Delsarte–Yudin and Cohn–Woo three-point bounds for 31 axes on ℝP⁵ with the Riesz repulsion 1/r⁶

N = 31 undirected axes in ℝ⁶ act as classical particles. Two at an angle θ have the distance r = sin θ. The energy E sums 1/r⁶ over all 465 pairs, and E₀ is its minimum.

Bounds are rounded outwards (lower ones down, upper ones up). The percentages that pairs and triples leave or close come from the printed bounds.

With t = cos²θ, a pair has f(t) = 1/(1 − t)³. The zonal polynomials of ℝP⁵ are P₁ = (6t − 1)/5, P₂ = (80t² − 48t + 3)/35, P₃ = (112t³ − 120t² + 30t − 1)/21, P₄ = (2304t⁴ − 3584t³ + 1680t² − 240t + 5)/165, … By the addition theorem, each structure factor S_k = 1 + (2/31) Σ_pairs P_k(t) is a sum of squares. For h = Σ c_k P_k,
E = 480.5 c₀ − 15.5 h(1) + Σ_pairs (f − h) + 15.5 Σ_(k≥1) c_k S_k,
so E₀ ≥ 480.5 c₀ − 15.5 h(1) if h ≤ f and c₁, c₂, … ≥ 0.

Where should h touch f? The uniform moments are ⟨t^j⟩ = 1/6, 1/16, 1/32, … If S₁ to S_m vanished, a particle's 30 partners would have Σ t^j = 31⟨t^j⟩ − 1 = 25/6, 15/16, −1/32, … up to j = m. Rule m, the Gauss or Radau quadrature for these sums, puts w partners at each root t of a polynomial. As f's derivatives are nonnegative, its Hermite interpolant there is an h ≤ f. Each has c_k ≥ 0, and proves E₀ ≥ 15.5 Σ w f. The last column is the rule's own 1 + Σ w P_(m+1)(t), which no real configuration can make negative. All entries are calculated from the unrounded t and w.
m | polynomial | t (w) | f(t) | lower bound | S_(m+1)
1 | 36t − 5 | 5/36 (30) | 1.566 | 728.2 | −0.82
2 | t(40t − 9) | 0 (11.48), 9/40 (18.52) | 1.000, 2.148 | 794.60 | 1.3
At m = 3, 160t² + 72t − 15 has a root outside (0, 1). Rule 2 has S₄ = 1.5, S₅ = 0.30, S₆ = 1.5, S₇ = 0.87, S₈ = 0.92, and nothing negative up to k = 14, so by duality those degrees add nothing.

For an explicit h of degree 2, round the nodes to 0, 0.2, 0.2 (doubled where h is tangent). Calculated unrounded and shown to 4 decimals, f's divided differences are
order 0: 1, 1.9531, 1.9531
order 1: 4.7656, 7.3242
order 2: 12.793
h = 1 + 4.7656t + 12.793t(t − 0.2)
= 1 + 2.207t + 12.793t²
= 2.1674 + 8.2357 P₁ + 5.5969 P₂.
Here f − h = t(t − 0.2)² f⁽³⁾(ξ)/6 ≥ 0, h(1) = 16 and E₀ ≥ 793.4.

Could real particles follow rule 2? Call its shells A, B. The polynomials ℓ_a = Σ ℓ_ak P_k that are 1 on shell a and 0 on the others are 0.2593 − 3.7037 P₁, 0.7407 + 3.7037 P₁. Sums of their products would be uniform averages, so a pair in shell c, at t, would carry 31 Σ ℓ_ak ℓ_bk P_k(t)/n_k − ℓ_a(1)δ_bc − ℓ_b(1)δ_ac triangles with the other sides a and b, where n_k = 1, 20 counts harmonics. The table uses the unrounded t and ℓ.
ab on c | Gram determinant (best signs) | count
AA on A | 1 | 4.72
AB on A | 0.775 | 5.761
BB on A | 0.55 | 12.757
AA on B | 0.775 | 3.572
AB on B | 0.55 | 7.909
BB on B | 0.538 | 9.609
The counts aren't all integers.

For three distinct particles x, y, z let u = x·y, v = x·z, p = y·z − uv and q = (1 − u²)(1 − v²). The zonal polynomials of the azimuths about x become Q₀ = 1, Q₁ = p, Q₂ = (5p² − q)/4, Q₃ = (7p³ − 3pq)/4, Q₄ = (21p⁴ − 14p²q + q²)/8, Q₅ = (33p⁵ − 30p³q + 5pq²)/8, … Averaged over triples, for i, j of the parity of k, M_k[i, j] = 29⟨u^i v^j Q_k⟩ + ⟨u^(i+j) (1 − u²)^k⟩ is positive semidefinite, by the same addition theorem, and the Gram determinant requires q ≥ p². A semidefinite program adds this up to total degree D, and interval arithmetic verifies its bound (D = 24 lost precision and is left out).
D | moments | nearest shells t (w) with w > 0.06, uncertified | lower bound | seconds
8 | 14 | 0 (11.5), 0.23 (18.5) | no gain | 0.3
12 | 33 | 0 (11.5), 0.23 (18.5) | no gain | 0.2
16 | 63 | 0 (11.5), 0.23 (18.5) | no gain | 0.8
20 | 107 | 0.0001 (7.1), 0.01 (4.5), 0.21 (11.1), 0.24 (7.3) | 795.56 | 6.3

The best of 1000 numerical descents has, numerically, 18 kinds of site, with t from 0 to 0.349. Its verified energy gives 795.56 ≤ E₀ ≤ 803.26. Pairs alone leave 1.1% of the upper bound. Triples close 0% of that at D = 8, 0% at D = 12, 0% at D = 16 and 11.1% at D = 20, leaving 0.96%.

At D = 20 the gain over pairs (uncertified) falls to 72% without M₁, 41% without M₂ and 50% without M₃. It stays above 95% without any one of q ≥ p², M₀, M₄ and M₅. These tests don't cover the other constraints. S₁ to S₄ are 0, 0, 1.3, 1.4 in the relaxed optimum (where 0 means under 10⁻⁴) and 0.00034, 0.0079, 1.4, 1.2 in the trial. On the trial, the certificate's slack comes from penalized triangles (32%), M₃ (30%), M₈ (18%), M₅ (8%) and smaller terms (12%). No pair's slack can exceed the gap, so interval bounds on it show that a ground state has every r ≥ 0.43.